Weighted Anderson clusters for the spin-(½, 1) Heisenberg ladder with staggered dimerization

Each cell n ∈ ℤ has spins aₙ and bₙ of lengths ½ and 1 (ħ = 1), and

H = Σₙ [bₙ·aₙ₊₁ + 1.5 aₙ·bₙ₊₁ − aₙ·bₙ].

Bound the ground-state energy per cell, e, by sharing each coupling among its copies in a finite cluster, equally and then optimally.

Gaps and percentage ranges come from the printed, rounded bounds, and the ranges are rounded outwards (lower ends down, upper ends up).

If the translates of K add up to H, then e is at least K's lowest level. All bounds are verified and rounded outwards. On the consecutive sites a₁, b₁, a₂, b₂ (written a₁…b₂), equal shares give

K = b₁·a₂ + (3/2) a₁·b₂ − (1/2) (a₁·b₁ + a₂·b₂).

For total spin 0, with a₁ + b₁ of length ½ or 3/2, the matrix is [[11/6, 5√2/6], [5√2/6, −31/12]]. The sectors of K begin at −(3 + √401)/8 ≈ −2.8781 for total spin 0 (2 multiplets), −2.571 for 1 (4), −1.228 for 2 (3) and 0.75 for 3 (1). So e ≥ −2.879.

On b₁…b₃, equal shares give

K = (1/2) (b₁·a₂ + b₂·a₃) + (3/2) a₂·b₃ − (1/2) (a₂·b₂ + a₃·b₃).

The sectors of K begin at −2.113 for total spin 0 (4 multiplets), −2.5102 for 1 (9), −2.243 for 2 (8), −1.531 for 3 (4) and 0.75 for 4 (1). So e ≥ −2.511.

The lowest multiplet has ⟨b₁·a₂⟩ = −0.44 and ⟨b₂·a₃⟩ = −0.95; ⟨a₂·b₂⟩ = 0.426 and ⟨a₃·b₃⟩ = 0.421. To first order, moving part of a positive coupling to a copy with a higher mean, or of a negative coupling to a copy with a lower mean, raises the level. Optimizing and rounding gives

K = b₁·a₂ + 1.5 a₂·b₃ − a₃·b₃.

For total spin 3, with b₁ + a₂, b₁ + a₂ + b₂ and b₁ + a₂ + b₂ + a₃ of lengths (½, 3/2, 2), (3/2, 3/2, 2), (3/2, 5/2, 2) or (3/2, 5/2, 3), the matrix is [[−7/4, √5/5, √5/10, 1], [√5/5, 11/20, −1/10, −√5/5], [√5/10, −1/10, 23/15, −13√5/30], [1, −√5/5, −13√5/30, 5/12]]. The sectors of K begin at −1.916 for total spin 0, −2.354 for 1, −2.354 for 2, −2.354 for 3 and 0.75 for 4. The lowest is a root of 16λ³ − 81λ + 18. So e ≥ −2.354. These shares leave b₂ out altogether. This cluster's −2.352 in the table below uses the shares before rounding.

Matrix-product states of bond dimension χ give e ≤ −1.960 (χ = 2), −2.200 (χ = 4), −2.219 (χ = 8), −2.228 (χ = 16) and −2.230 (χ = 32 to 48). For 10 of the 14 clusters tried, picked by their results, the table has the lower bound with equal shares, that level's total spin, and the bound with optimized shares. A gap is the distance to −2.230 as a fraction of |e| ≈ 2.230.

cluster | spins | states | equal shares | total spin | gap | optimized | gap | time
a₁…b₂ | 4 | 36 | −2.879 | 0 | 29% | −2.879 | 29% | 0.01 s
b₁…b₃ | 5 | 108 | −2.511 | 1 | 13% | −2.352 | 5.5% | 0.03 s
a₁…b₃ | 6 | 216 | −2.437 | 3/2 | 9.3% | −2.321 | 4.1% | 0.07 s
b₁…b₄ | 7 | 648 | −2.373 | ½ | 6.4% | −2.320 | 4.0% | 0.05 s
a₁…b₄ | 8 | 1296 | −2.413 | 0 | 8.2% | −2.316 | 3.9% | 0.2 s
a₁…a₅ | 9 | 2592 | −2.428 | ½ | 8.9% | −2.302 | 3.2% | 0.3 s
b₁…b₅ | 9 | 3888 | −2.336 | 1 | 4.8% | −2.286 | 2.5% | 0.7 s
a₁…b₅ | 10 | 7776 | −2.337 | 3/2 | 4.8% | −2.269 | 1.7% | 1 s
b₁…a₆ | 10 | 7776 | −2.373 | ½ | 6.4% | −2.286 | 2.5% | 1 s
a₁…a₆ | 11 | 15552 | −2.374 | 1 | 6.5% | −2.269 | 1.7% | 4 s

So −2.269 ≤ e ≤ −2.230. The lower bound comes from the row a₁…b₅, by a separate certificate that is not printed. Optimized, a₁…b₃ already beats the −2.336 of nine spins with equal shares. The cluster b₁…a₆, which cuts a₀·b₁, a₁·b₂, a₁·b₁ on the left and a₅·b₆, a₆·b₇, a₆·b₆ on the right, leaves an optimized gap of 0.056, which is 1.4 times the 0.039 of a₁…b₅, which cuts b₀·a₁, a₀·b₁ on the left and b₅·a₆, a₅·b₆ on the right. On a₁…a₅ optimizing gains 0.126. With the rest kept equal, reweighting bₙ·aₙ₊₁ alone recovers 66% of the unrounded gain; aₙ·bₙ₊₁ alone, 14%; aₙ·bₙ alone, 1% (separate gains need not add up).

On a₁…b₅, the rounded shares below, listed from left to right, prove e ≥ −2.272. This cluster's −2.269 in the table above uses the shares before rounding. At the optimum, some state of the lowest level gives all copies of a term one mean. The means are uncertified.

term | copies' means at equal shares | new shares | common mean at the optimum | trial state
bₙ·aₙ₊₁ | −0.67, −0.58, −0.58, −0.87 | 0.31, 0.29, 0.33, 0.07 | −0.619 | −0.601
aₙ·bₙ₊₁ | −0.93, −0.79, −0.79, −0.84 | 0.08, 0.58, 0.49, 0.35 | −0.809 | −0.798
aₙ·bₙ | 0.41, 0.41, 0.41, 0.40, 0.42 | 0.06, −0.34, −0.44, −0.33, 0.05 | 0.436 | 0.433

The classical energy is −1.75, so fluctuations deepen it by 27.4 to 29.7%. Linear spin-wave theory gives −2.1795, above [−2.269, −2.230].

With coupling J on aₙ·bₙ, the cluster b₁…b₃ has these rounded best shares. The upper bounds use χ ≤ 16.

J | equal-share bound | shares of bₙ·aₙ₊₁ | aₙ·bₙ | e ≥ | e ≤
−0.25 | −2.220 | 1, 0 | 0, −0.25 | −2.014 | −1.928
−0.5 | −2.309 | 1, 0 | 0, −0.5 | −2.125 | −2.021
−1.5 | −2.729 | 1, 0 | 0, −1.5 | −2.589 | −2.450
−2 | −2.956 | 1, 0 | 0, −2 | −2.828 | −2.680